Zero-energy scattering off a soft barrier

(a) In three dimensions H = −∇² + V (ħ²/2m = 1), with V = 40 − 80r + 40r² for r < 1 and V = 0 beyond. The regular zero-energy solution with ℓ = 0 has the radial part 1 − a/r outside. Enclose a.
(b) The regular zero-energy solution with ℓ = 2 has the radial part r²(1 − a/r⁵) outside. The rest is as in (a).

Bounds are rounded outwards (lower ones down, upper ones up). Gaps and percentages come from the rounded numbers as printed.

(a) Write that part as f. Then f + Kf = 1, where K takes each rⁿ in Vf to (n + 3 − rⁿ⁺²)/((n + 2)(n + 3)). K is positive for the product (f, g) = ∫Vfg r²dr, and a = (1, (1 + K)⁻¹1). The Born terms are mₖ = (1, Kᵏ1).

m₀ = (1, 1) = 40/3 − 20 + 8 = 4/3. As K ≥ 0, a ≤ 4/3 < 1.3334.

K1 = 10/3 − 20r²/3 + 20r³/3 − 2r⁴, so m₁ = (1, K1) = 400/9 − 200/3 − 80/3 + 400/3 − 880/7 + 160/3 − 80/9 = 200/63. Schwinger's a ≥ 2(1, g) − (g, (1 + K)g) with constant g gives a ≥ m₀²/(m₀ + m₁) = (4/3)²/(284/63) = 28/71 > 0.3943.

m₂ = (K1, K1) = 4000/27 − 2000/9 − 800/3 + 8000/9 − 36800/63 − 1600/3 + 11200/9 − 9280/9 + 46240/99 − 1040/9 + 160/13 = 212000/27027. The same step on m₀ − a = (1, K(1 + K)⁻¹1) gives a ≤ m₀ − m₁²/(m₁ + m₂) = 4/3 − (200/63)²/(297800/27027) = 4364/10423 < 0.4187.

So 0.3943 ≤ a ≤ 0.4187, a gap of 5.9% of a itself. Numerically (uncertified) a ≈ 0.41316. On the same scale the lower bound misses it by 4.6%, and the upper bounds 1.3334 and 0.4187 by 223% and 1.3%. The partial sums of the Born series Σ(−1)ᵏmₖ are 1.33, −1.84 and 6.00, and it diverges, since its terms have begun to grow.

(b) Write that part as r²f. Then f + Kf = 1, where K takes each rⁿ in Vf to ((n + 7)/5 − rⁿ⁺²)/((n + 2)(n + 7)). K is positive for the product (f, g) = (1/5)∫Vfg r⁶dr, and a = (1, (1 + K)⁻¹1).

m₀ = (1, 1) = 8/7 − 2 + 8/9 = 2/63. As K ≥ 0, a ≤ 2/63 < 0.031747.

K1 = 2/3 − 20r²/7 + 10r³/3 − 10r⁴/9, so m₁ = (1, K1) = 16/21 − 4/3 − 368/189 + 152/21 − 5360/693 + 100/27 − 80/117 = 136/27027. Schwinger's a ≥ 2(1, g) − (g, (1 + K)g) with constant g gives a ≥ m₀²/(m₀ + m₁) = (2/63)²/(142/3861) = 286/10437 > 0.027402.

m₂ = (K1, K1) = 32/63 − 8/9 − 1696/567 + 608/63 − 63680/14553 − 74000/3969 + 658720/17199 − 46400/1323 + 30400/1701 − 400/81 + 800/1377 = 31000/28945917. The same step on m₀ − a = (1, K(1 + K)⁻¹1) gives a ≤ m₀ − m₁²/(m₁ + m₂) = 2/63 − (136/27027)²/(176656/28945917) < 0.027598.

So 0.027402 ≤ a ≤ 0.027598, a gap of 0.71% of a itself. Numerically (uncertified) a ≈ 0.0275831. On the same scale the lower bound misses it by 0.66%, and the upper bounds 0.031747 and 0.027598 by 15% and 0.054%. The partial sums of the Born series Σ(−1)ᵏmₖ are 0.0317, 0.0267 and 0.0278.